Gap of a valence-bond solid of spins 5/2, 3/2 and 3

An infinite chain repeats the sites A, B, C, of spins 5/2, 3/2, 3. H = Σhᵢ has 2P(4) on AB, 3P(7/2) + 3P(9/2) on BC and P(5/2) + P(7/2) + 3P(9/2) + 2P(11/2) on CA, where P(J) projects two neighbours on total spin J. Bound the bulk gap Δ.

All bounds are rounded outwards (lower ones down, upper ones up). The percentage width comes from the printed bounds, as does the percentage after “at least”, which is rounded down.

The ground state Ω has n = 1, 2, 4 spin-½ singlets on AB, BC, CA, which caps J at 3, 5/2, 3/2, and is unique by the AKLT argument. With x = Sᵢ·Sᵢ₊₁:
AB: J = 1, 2, 3, 4 has x = −21/4, −13/4, −1/4, 15/4, so h = (4x + 21)(4x + 13)(4x + 1)/8064
BC: J = 3/2, 5/2, 7/2, 9/2 has x = −6, −7/2, 0, 9/2, so h = −(x + 6)(2x + 7)(x − 6)/84
CA: J = 1/2, 3/2, 5/2, 7/2, 9/2, 11/2 has x = −10, −17/2, −6, −5/2, 2, 15/2, so h = −(x + 10)(2x + 17)(146x³ − 811x² − 1392x − 9990)/1247400

Upper bounds. The single mode ΣuᵢSᵢᶻΩ is orthogonal to Ω. Sᵢᶻ raises a bond's total spin J by at most 1, so the bond costs K|uᵢ − uᵢ₊₁|², with K the product of the top J's probability, the mean squared matrix element and the first penalty. Correlations are ⟨SᵢᶻSⱼᶻ⟩ = (Sᵢ+1)(Sⱼ+1)/3 times −n/(n+2) for each bond between.
bond | J: probability | squared element | K | −n/(n+2)
AB | 1: 3/10, 2: 7/18, 3: 14/45 | 3 → 4: 45/112 | 1/4 | −1/3
BC | 3/2: 3/5, 5/2: 2/5 | 5/2 → 7/2: 5/7 | 6/7 | −1/2
CA | 1/2: 5/9, 3/2: 4/9 | 3/2 → 5/2: 9/5 | 4/5 | −2/3
For uᵢ = (−1)ⁱ a cell has energy 267/35 and squared norm 355/12, so Δ ≤ 0.258. Multiplying uᵢ by 3, 1, 1 on A, B, C changes these to 708/35 and 262/3, so Δ ≤ 0.232. Optimizing a plane wave that alters Ω's matrix-product tensors on 1, 2, 3 sites (21, 93, 610 parameters, 2 s) gives Δ ≤ 0.232, 0.197, 0.191 at a phase per cell of π. On 2 sites, waves with Sᶻ = 0, 1, 2 give 0.197, 0.197, 0.563.

On three sites the penalized spins of the two bonds overlap by 6j symbols. The lowest sectors of h₁ + h₂ with several states in which both bonds can be penalized:
sites | total spin | bond spins | overlaps | least nonzero level
ABC | 2 | 4 × 7/2,9/2 | [[5√3/42,√6/84]] | 25/14
ABC | 3 | 4 × 7/2,9/2 | [[√66/21,√15/42]] | (E − 3)(98E² − 490E + 495) = 0, E = (35 − √235)/14
ABC | 4 | 4 × 7/2,9/2 | [[5√6/21,5√3/42]] | (E − 3)(98E² − 490E + 363) = 0, E = (35 − √499)/14
ABC | 5 | 4 × 7/2,9/2 | [[5√39/42,5√42/84]] | (E − 3)(196E² − 980E + 351) = 0, E = (35 − √874)/14
BCA | 1 | 7/2 × 5/2 | [[√7/7]] | 7E² − 28E + 18 = 0, E = (14 − √70)/7
BCA | 2 | 7/2,9/2 × 5/2,7/2 | [[19√15/105,4√3/21], [√30/21,√6/42]] | 490E⁴ − 3920E³ + 9793E² − 7812E + 1458 = 0, E = 0.2665
BCA | 3 | 7/2,9/2 × 5/2,7/2,9/2 | [[√6/6,2/3,√110/42], [√165/21,√110/42,1/21]] | 98E⁴ − 1078E³ + 4143E² − 6379E + 3051 = 0, E = 0.8580
BCA | 4 | 7/2,9/2 × 5/2,7/2,9/2,11/2 | [[−5√22/42,2√33/21,13√462/462,4√77/231], [5√11/21,√66/14,√231/77,1/√1386]] | 294E⁴ − 3822E³ + 17493E² − 33201E + 22261 = 0, E = 1.757
CAB | 1 | 5/2 × 4 | [[√7/14]] | 14E² − 42E + 27 = 0, E = (21 − 3√7)/14
CAB | 2 | 5/2,7/2 × 4 | [[3√5/14], [1/7]] | (E − 1)(2E² − 6E + 3) = 0, E = (3 − √3)/2
CAB | 3 | 5/2,7/2,9/2 × 4 | [[3√11/14], [√66/21], [√15/42]] | (E − 1)(147E³ − 882E² + 1417E − 297) = 0, E = 0.2456
CAB | 4 | 5/2,7/2,9/2,11/2 × 4 | [[5√33/42], [√22/7], [5√77/154], [1/√462]] | 1
Over all sectors, listed or not, the nonzero levels are at least 0.3883 on ABC; 0.2664 on BCA; 0.2456 on CAB. As H² ≥ Σ(hᵢ + hᵢ₊₁)² − Σhᵢ², and h² is at most its largest weight times h, H² ≥ γH holds with γ, set by CA, equal to 0.2664 + 0.2456 − 3, which is not positive.

Lower bounds. Let εₘ be the least nonzero level of m consecutive terms with open ends. Terms more than 1 apart commute, so their products are ≥ 0, and ‖h‖ ≤ 3. Squaring the block and adding its translates, as Knabe did, then gives Δ ≥ (mεₘ − 3)/(m − 1), which no length below makes positive. More flexibly, a semidefinite program makes Σᵢⱼhᵢhⱼ/(m − |i − j|) − γΣhᵢ/m + Y⊗1 − 1⊗Y ≥ 0 on the block, where Y acts on the excited states of m − 1 terms, within each total spin. Over all translates Y cancels and only distant products are missing, so H² ≥ γH and Δ ≥ γ.
m | largest matrix | εₘ ≥ | its total spin and sites | unknowns in Y | γ | seconds
2 | 4 | 0.2456 | 3, CAB | 7 | fails (≈ −1.1) | 0.06
3 | 21 | 0.2108 | 3/2, BCAB | 113 | fails (≈ −0.0063) | 0.2
4 | 104 | 0.2156 | 4, ABCAB | 2411 | 0.168 | 7
5 | 390 | 0.2190 | 2, CABCAB | – | not run | 2

What mattered at m = 4. Each version of that inequality is limited by a worst block state (uncertified), whose products at distance 0, 1, … add up to about the best γ, in units of its energy. With Y = 0 it has 17, 24, 49, 10% of its energy on successive terms, whereas Y forces equal shares, on average over where the block starts.
version | % of its energy in the leading parts of h | products by distance | γ
Y = 0 | CA(5/2): 44, AB(4): 27, BC(7/2): 22, CA(7/2): 4, the rest: 3 | 1.759, −2.195, 0.281, 0.004 | none
no products beyond distance 1 | CA(5/2): 36, AB(4): 31, BC(7/2): 23, CA(7/2): 6, the rest: 4 | 1.841, −2.092 | none
full | CA(5/2): 56, AB(4): 23, BC(7/2): 17, CA(7/2): 3, the rest: 1 | 1.595, −1.635, 0.200, 0.008 | 0.168

So 0.168 ≤ Δ ≤ 0.191, a width of 12% of the upper bound. The bound from the best explicit u above is too high by at least 21%.